C–D stretches of bromoacetyl chloride, deuterated, with 2 quanta

In bromoacetyl chloride (SMILES O=C(Cl)CBr), with the dihedral Br–C–C–O near 110°, take 2 C–D bonds that share their C atom (with D in place of H), and no other motion. With Δrᵢ a bond's extension and Morse parameters a = (1.93, 1.94) Å⁻¹, let xᵢ = aᵢΔrᵢ ∈ ℝ, pᵢ = −i∂/∂xᵢ and yᵢ = 1 − exp(−xᵢ). Masses, angles and B3LYP/def2-SVP force constants, rounded, give in cm⁻¹

H = 36.4p₁² + 36.8p₂² − 3.87p₁p₂ + 37100y₁² + 36500y₂² + 80y₁y₂.

With eigenvalues E₀ ≤ E₁ ≤ … counted by multiplicity, enclose the cluster E₃ to E₅, in which the bonds share 2 quanta. All claims are about this model, not about experiment.

Bounds, including derived ones and the highest Ritz value, are rounded outwards (lower ones down, upper ones up), and the fraction paid for each cross term is rounded up. Percentages come from the printed numbers.

Uncoupled, the Morse levels are 2324.169(v + ½) − 36.4(v + ½)² for bond 1 and 2317.930(v + ½) − 36.8(v + ½)² for bond 2. In products of those states the cluster's diagonal energies are 6732.8 for |20⟩; 6798.6 for |11⟩; 6717.9 for |02⟩. Moving one quantum gives elements such as ⟨20|H|11⟩ = −79.0; for harmonic bonds 1 and 2 with a single quantum it would be −1.935·31.71 + 40/31.71 = −60.1, where 31.71 is the geometric mean of √(37100/36.4) and √(36500/36.8). The eigenvalues of this block are the usual local-mode estimate, and are not bounds.

To count levels, pay for each cross term out of its two squares (2|ab| ≤ a² + b²). That leaves 0.947 of the pᵢ² terms and 0.998 of the yᵢ² terms, so H is at least a sum of Morse oscillators with levels 2259.477(v + ½) − 34.4708(v + ½)² for bond 1 and 2253.412(v + ½) − 34.8496(v + ½)² for bond 2. It gives E₃ ≥ 6536.8, which is 103 too low. But it has just 6 states with at most 2 quanta, and the lowest of the others, |03⟩, proves E₆ ≥ 8581.1.

That is 1702 above the highest Ritz value in those 6 products, 6879.56, so Temple's inequality, with that Ritz vector's variance, gives E₅ ≥ 6872.10. For the other levels it would divide by spacings inside the cluster. Lehmann's method needs only the outer gap: if (H − λ)(H − 8581.1) is negative on a j-dimensional space, then E_(6−j) > λ. The table gives the distance between Lehmann's and Ritz's bounds before rounding (but with their floating-point margins), for three levels and for the widest in the cluster, which is also given relative to the cluster's spread of 236.

quanta in the basis | functions | E₀ | E₃ | E₅ | widest | widest/spread | time
≤ 2 | 6 | 0.038 | 6.4 | 7.4 | 7.4 | 3.1% | 20 ms
≤ 4 | 15 | 0.00013 | 0.91 | 0.30 | 0.91 | 0.39% | 20 ms
≤ 6 | 28 | 1.7×10⁻⁶ | 0.0039 | 0.0045 | 0.0046 | 0.0019% | 30 ms
≤ 8 | 45 | 6.9×10⁻⁸ | 8.8×10⁻⁵ | 7.9×10⁻⁵ | 9.5×10⁻⁵ | 4.0×10⁻⁵% | 30 ms

The best enclosures are 2301.94168 ≤ E₀ ≤ 2301.94169 and the following. The last column is the Ritz state's weight on products with all quanta in one bond, uncertified.

level | enclosure | block's eigenvalue | which is | weight
E₃ | [6640.29033, 6640.29043] | 6642.84 | too high | 0.66
E₄ | [6724.91703, 6724.91714] | 6727.46 | too high | 1.00
E₅ | [6876.62016, 6876.62025] | 6879.03 | too high | 0.34

The same calculation encloses the lower clusters. The lowest 2 levels of a cluster span [114.82, 114.83] with 1 quantum and [84.626, 84.627] with 2. So for these C–D bonds the span provably shrinks from 1 to 2 quanta.

Gaps and ratios use the printed bounds unless stated. Intermediate decimals and uncertified values are each rounded from full precision.